Particular solutions in a convex pentagon

The vertices are A(0, 0), B(9, 0), C(4, 7), D(2, 7) and E(1, 5), anticlockwise. Enclose the lowest eigenvalues of the continuum −∇² with hard walls.

Bounds are rounded outwards (lower ones down, upper ones up), and the relative error ε is rounded up.

In polar coordinates about a corner, with θ = 0 on the next side and continuous across the polygon, write [ν] = J_ν(0.735r) sin νθ. If ν is a multiple of 180°/angle, this vanishes on both adjacent sides. The sum u of the terms below solves −∇²u = 0.735²u exactly, and is fitted to be small on the walls. Every fit starts from an accurate finite-element estimate of the level.

corner | angle | terms | r, θ at (3.5, 3) | value there
A | 78.69° | 0.36[2.287] − 0.28[4.575] | 4.610, 40.6° | 0.172
B | 54.46° | 0.71[3.305] | 6.265, 25.9° | 0.299
C | 125.54° | 0.35[1.434] − 0.32[2.868] − 0.96[4.301] | 4.031, 82.9° | 0.240
D | 116.57° | 0.37[1.544] − 1.23[3.088] | 4.272, 47.1° | −0.057
E | 164.74° | 0.2[1.093] + 0.89[2.185] + 0.69[3.278] − 1.52[4.370] | 3.202, 62.7° | 0.343

side | u at its midpoint, corner by corner | proved bound on its size along the side
AB | −0.2126 − 0.3085 + 0.5269 = 0.0058 | 0.016
BC | −0.071 + 0.513 − 0.446 = −0.004 | 0.022
CD | 0.080 − 0.001 − 0.050 = 0.029 | 0.030
DE | 0.028 − 0.048 + 0.030 = 0.010 | 0.022
EA | 0.040 + 0.130 − 0.163 = 0.007 | 0.025

On the disc of radius 2.7 about (3.5, 3), the angular mean of u is 0.997 J₀(0.735r), whose square integrates to 0.997²π×2.7²(J₀² + J₁²), with J₀ = 0.233 and J₁ = 0.578 at the rim. So ‖u‖ ≥ 2.97. Then ε = (wall maximum)√area/‖u‖ ≤ 0.030√40/2.97 ≤ 0.064, and Moler–Payne puts a level between 0.735²/(1 ± ε), in [0.507, 0.578]. It is λ₁, since finite elements prove λ₂ ≥ 1.18. Longer sums, with the wavenumber refitted, give:

terms | relative error ε | lower | upper | time
16 | 0.032 | 0.524 | 0.559 | 0.2 s
24 | 0.0020 | 0.5410 | 0.5433 | 0.3 s
32 | 0.00018 | 0.54203 | 0.54223 | 0.4 s
40 | 3.7×10⁻⁵ | 0.542110 | 0.542151 | 0.4 s
48 | 6.7×10⁻⁶ | 0.5421267 | 0.5421341 | 0.5 s

With one corner left out and all 32 terms placed at the others, ε is 0.014 without E (ν = 1.093), 0.0092 without C (ν = 1.434), 0.0043 without D (ν = 1.544), 0.00098 without B (ν = 3.305) and 0.00056 without A (ν = 2.287).

Higher levels are enclosed in the same way, and numbered by finite-element bounds on their neighbours.

level | the one before ≤ | the next ≥ | ε, 48 terms | enclosure
2 | 0.543 | 1.36 | 6.6×10⁻⁶ | 1.190565 to 1.190582
3 | 1.20 | 2.06 | 2.5×10⁻⁶ | 1.3795539 to 1.3795609
4 | 1.38 | 2.34 | 1.2×10⁻⁵ | 2.091731 to 2.091782